18 + 7 unequal charges on the sphere S³ with the Coulomb repulsion 1/r

25 classical particles lie on the unit sphere in ℝ⁴: 18 of kind A with charge q = 1 and 7 of kind B with charge q = 3. A pair at chord distance r has the energy qq′ times 1/r. Enclose the lowest total energy E₀.

Bounds are rounded outwards (lower ones down, upper ones up). Unless stated otherwise, gaps come from the printed bounds, and shares of the gap are rounded so that they add up.

With t = x·y = 1 − r²/2, two unit charges have f(t) = 1/(2 − 2t)^(1/2). The zonal polynomials of S³ are P₁ = t, P₂ = (4t² − 1)/3, P₃ = 2t³ − t, P₄ = (16t⁴ − 12t² + 1)/5, … By the addition theorem, Σ_ij z_i z_j P_k(t_ij) ≥ 0 for any weights z.

First take z = q. Then any h = Σ c_k P_k ≤ f with c₁, c₂, … ≥ 0 gives E₀ ≥ [1521c₀ − 81h(1)]/2, as Σq = 39 and Σq² = 81. That is the Delsarte–Yudin problem for M = 169/9 ≈ 18.778 equal particles. If their low multipoles vanished, a particle's partners would have Σ t^j = M⟨t^j⟩ − 1, with the uniform average ⟨t^j⟩, that is −1, 3.6944, −1, 1.3472, −1, … The best h of degree m touches f at the nodes t of their Gauss or Radau rule, with weights w, and proves 40.5 Σ w f. The table uses the unrounded t and w.
m | t (w) | f(t) | lower bound
1 | −0.056 (17.78) | 0.6880 | 495.3
2 | −1 (3.32), 0.161 (14.46) | 0.5000, 0.7718 | 519.1
3 | −0.564 (7.86), 0.347 (9.92) | 0.5654, 0.8747 | 531.30
4 | −1 (0.87), −0.428 (8.22), 0.390 (8.69) | 0.5000, 0.5918, 0.9052 | 533.12

A single h touches f at the same t for all pairs, whatever their charges. Instead give pairs of the kinds a and b their own h_ab = c_ab + Σ G_k[a, b] P_k ≤ f. If the matrices G_k are positive semidefinite, each multipole term T_k = ½ Σ_ij q_i q_j G_k[a_i, a_j] P_k(t_ij) is nonnegative, and E is a constant plus Σ_pairs qq′(f − h_ab) + Σ T_k. A certificate of degree 4, checked in interval arithmetic, is
h_AA = 0.80269 + 0.5326 P₁ + 0.3634 P₂ + 0.2187 P₃ + 0.0852 P₄
h_AB = 0.79467 + 0.4895 P₁ + 0.2956 P₂ + 0.1403 P₃ + 0.0392 P₄
h_BB = 0.78269 + 0.4499 P₁ + 0.2405 P₂ + 0.0914 P₃ + 0.0181 P₄
The G_k pass an exact positivity test, with determinants 6.5×10⁻⁶, 1.8×10⁻⁵, 0.00031, 5.5×10⁻⁶. The constant is qq′c_ab for each pair, less ½q² Σ_k G_k[a, a] for each particle:
E₀ ≥ 153 × 0.80269 + 378 × 0.79467 + 189 × 0.78269 − 9 × 1.1999 − 31.5 × 0.7999 = 535.12929.

Semidefinite programs give the best certificates. The middle columns are the dual optimum's nearest shell with at least 0.05 partners, as t (partners), and are uncertified.
degree | A around A | A around B | B around B | lower bound | seconds
1 | 0.001 (17) | −0.053 (18) | −0.11 (6) | 495.6 | 0.08
2 | 0.25 (14.4) | 0.165 (13.88) | 0.072 (5.28) | 519.6 | 0.1
4 | 0.576 (6.78) | 0.387 (9) | 0.193 (3.84) | 535.16 | 0.1
5 | 0.611 (5.66) | 0.406 (8.59) | 0.187 (3.93) | 535.944 | 0.1
6 | 0.61 (5.13) | 0.423 (8.75) | 0.209 (3.27) | 536.218 | 0.2
10 | 0.606 (5.12) | 0.425 (8.77) | 0.226 (3.01) | 536.270 | 0.3
18 | 0.606 (5.12) | 0.425 (8.77) | 0.226 (3.01) | 536.270 | 0.7

The best of 800 numerical descents has its nearest pairs in these ranges (up to four in a row).
pairs | t (partners) | energy of all such pairs
A around A | 0.68 to 0.53 (5.33), 0.32 (0.67), 0.23 (0.33), 0.04 (0.33) | 120.606
A around B | 0.49 to 0.36 (7.71), −0.07 (0.86), −0.17 to −0.19 (1.71), −0.26 to −0.42 (5.14) | 283.791
B around B | 0.29 (0.86), 0.21 to 0.16 (2.57), −0.44 to −0.45 (1.71), −0.81 (0.86) | 132.204
So 536.270 ≤ E₀ ≤ 536.601. Relative to the correlation energy (the 74.55 saved over random positions), the gap is 4.7% with a single h of degree 4, and with matrices 55% at degree 1, 23% at 2, 1.9% at 4, 0.88% at 5, 0.51% at 6, 0.44% at 10 and 0.44% at 18.

From unrounded values, the last gap comes from T₆ (23%), f − h on AB pairs (19%), f − h on AA pairs (18%), T₇ (11%) and other terms, each no larger (29% in all). In the degree-18 certificate, the top eigenvectors of G₁, G₂, …, times the charges, weight a B 2.68, 2.27, 1.7, 0.97, 0.06, −1.08 times as much as an A, against the charge ratio 3.